Barta and Temple with polynomials for a quadratic-plus-quartic potential in a disc

(a) A particle in the unit disc, with ψ = 0 on the boundary, has H = −∇² + V with V = −8r² − 12r⁴ (ħ²/2m = 1). E₀ is its lowest energy. Enclose E₀.
(b) As in (a), with V = −12r² − 12r⁴.

Bounds are rounded outwards (lower ones down, upper ones up), the second level without V is rounded down, and energy variances are rounded up. Gaps and percentages come from the rounded numbers as printed.

(a) The ground state has no node, so work among radial states. Here ∇²ψ = ψ″ + ψ′/r, with weight r.

If ψ > 0 inside, Barta's inequality gives E₀ ≥ inf U, where U = Hψ/ψ.

For ψ = (1 − r²)(1 + r²/2) = 1 − r²/2 − r⁴/2, Hψ = 2 − 8r⁴ + 10r⁶ + 6r⁸, and
  (1 − r)(1 + r)(2 + r²)(U − 11/6) = 1/3 + 11r²/6 − 85r⁴/6 + 20r⁶ + 12r⁸ = (r² − 1/3)²(13/6 + 28r² + 12r⁴) + 5/54 + r²/6 + r⁴ ≥ 0
so E₀ ≥ 11/6 > 1.8333.

For ψ = (1 − r²)(1 + 2r²/5 − r⁴/4) = 1 − 3r²/5 − 13r⁴/20 + r⁶/4, Hψ = 12/5 + 12r²/5 − 81r⁴/5 + 62r⁶/5 + 29r⁸/5 − 3r¹⁰, and
  (1 − r)(1 + r)(20 + 8r² − 5r⁴)(U − 12/5) = 384r²/5 − 1464r⁴/5 + 236r⁶ + 116r⁸ − 60r¹⁰ = r²(r² − 1/2)²[(1 − r²)(4 + 60r²) + 303] + r²/20 + r⁴/5 ≥ 0
so E₀ ≥ 12/5 = 2.4.

Without V the second level of this sector is j² > 30, with j the second zero of the Bessel function of order 0. As
  V + 20 = 20 − 8r² − 12r⁴ = (1 − r²)(20 + 12r²) ≥ 0
H's second level is E₁ ≥ 30 − 20 = 10 = ρ. If E₁ ≥ ρ, then (H − E₀)(H − ρ) ≥ 0, so a state of mean energy η < ρ and variance σ² gives Temple's bounds η − σ²/(ρ − η) ≤ E₀ ≤ η.

For ψ = 1 − r²/2 − r⁴ + r⁶/2, (H − 3)ψ = −1 + 19r²/2 − 23r⁴ + 25r⁶/2 + 8r⁸ − 6r¹⁰. Averaging over the normalized measure, ⟨rⁿ⟩ = 2/(n + 2). Then
  ‖ψ‖² = ⟨1 − r² − 7r⁴/4 + 2r⁶ + r⁸/2 − r¹⁰ + r¹²/4⟩ = 1 − 1/2 − 7/12 + 1/2 + 1/10 − 1/6 + 1/28 = 27/70
  (ψ, (H − 3)ψ) = ⟨−1 + 10r² − 107r⁴/4 + 14r⁶ + 59r⁸/2 − 34r¹⁰ + 5r¹²/4 + 10r¹⁴ − 3r¹⁶⟩ = −1 + 5 − 107/12 + 7/2 + 59/10 − 17/3 + 5/28 + 5/4 − 1/3 = −37/420
  ‖(H − 3)ψ‖² = ⟨1 − 19r² + 545r⁴/4 − 462r⁶ + 1501r⁸/2 − 411r¹⁰ − 1303r¹²/4 + 476r¹⁴ − 86r¹⁶ − 96r¹⁸ + 36r²⁰⟩ = 1 − 19/2 + 545/12 − 231/2 + 1501/10 − 137/2 − 1303/28 + 119/2 − 86/9 − 48/5 + 36/11 = 68/693
so η = 3 + (−37/420)/(27/70) = 449/162 and σ² = (68/693)/(27/70) − (37/162)² < 0.203. Thus E₀ ≥ 449/162 − 0.203/(10 − 449/162) > 2.7435.

So 2.7435 ≤ E₀ ≤ 2.7717, a gap of 0.46% of the kinetic energy (6.13). Numerically (uncertified) E₀ ≈ 2.76873. On the same scale the lower bounds 1.8333, 2.4000 and 2.7435 miss it by 15%, 6.0% and 0.41%, and the upper by 0.048%.

(b) For ψ = (1 − r²)(1 + r²/2) = 1 − r²/2 − r⁴/2, Hψ = 2 − 4r² − 6r⁴ + 12r⁶ + 6r⁸, and
  (1 − r)(1 + r)(2 + r²)(U − 3/8) = 13/4 − 61r²/8 − 93r⁴/8 + 24r⁶ + 12r⁸ = r²(r² − 1/2)²(36 + 12r²) + (171/8)(r² − 7/18)² + 5/288 ≥ 0
so E₀ ≥ 3/8 = 0.375.

For ψ = (1 − r²)(1 + 2r²/3 − r⁴/3) = 1 − r²/3 − r⁴ + r⁶/3, Hψ = 4/3 + 4r² − 20r⁴ + 16r⁶ + 8r⁸ − 4r¹⁰, and
  (1 − r)(1 + r)(3 − r²)(1 + r²)(U − 9/8) = 5/8 + 105r²/8 − 453r⁴/8 + 375r⁶/8 + 24r⁸ − 12r¹⁰ = (r² − 1/2)²[12r⁴(1 − r²) + 495r²/8 + 135/64] + (9/64)(r² − 5/6)² ≥ 0
so E₀ ≥ 9/8 = 1.125.

As
  V + 24 = 24 − 12r² − 12r⁴ = (1 − r²)(24 + 12r²) ≥ 0
H's second level is E₁ ≥ 30 − 24 = 6 = ρ.

For ψ = 1 − 9r⁴/5 + 4r⁶/5, (H − 2)ψ = −2 + 84r²/5 − 186r⁴/5 + 20r⁶ + 12r⁸ − 48r¹⁰/5. Averaging over the normalized measure, ⟨rⁿ⟩ = 2/(n + 2). Then
  ‖ψ‖² = ⟨1 − 18r⁴/5 + 8r⁶/5 + 81r⁸/25 − 72r¹⁰/25 + 16r¹²/25⟩ = 1 − 6/5 + 2/5 + 81/125 − 12/25 + 16/175 = 402/875
  (ψ, (H − 2)ψ) = ⟨−2 + 84r²/5 − 168r⁴/5 − 296r⁶/25 + 462r⁸/5 − 1884r¹⁰/25 − 28r¹²/5 + 672r¹⁴/25 − 192r¹⁶/25⟩ = −2 + 42/5 − 56/5 − 74/25 + 462/25 − 314/25 − 4/5 + 84/25 − 64/75 = −2/15
  ‖(H − 2)ψ‖² = ⟨4 − 336r²/5 + 10776r⁴/25 − 33248r⁶/25 + 50196r⁸/25 − 5232r¹⁰/5 − 20384r¹²/25 + 29856r¹⁴/25 − 240r¹⁶ − 1152r¹⁸/5 + 2304r²⁰/25⟩ = 4 − 168/5 + 3592/25 − 8312/25 + 50196/125 − 872/5 − 2912/25 + 3732/25 − 80/3 − 576/25 + 2304/275 = 988/4125
so η = 2 + (−2/15)/(402/875) = 1031/603 and σ² = (988/4125)/(402/875) − (175/603)² < 0.438. Thus E₀ ≥ 1031/603 − 0.438/(6 − 1031/603) > 1.607.

So 1.607 ≤ E₀ ≤ 1.710, a gap of 1.6% of the kinetic energy (6.36). Numerically (uncertified) E₀ ≈ 1.6987. On the same scale the lower bounds 0.375, 1.125 and 1.607 miss it by 21%, 9.0% and 1.4%, and the upper by 0.18%.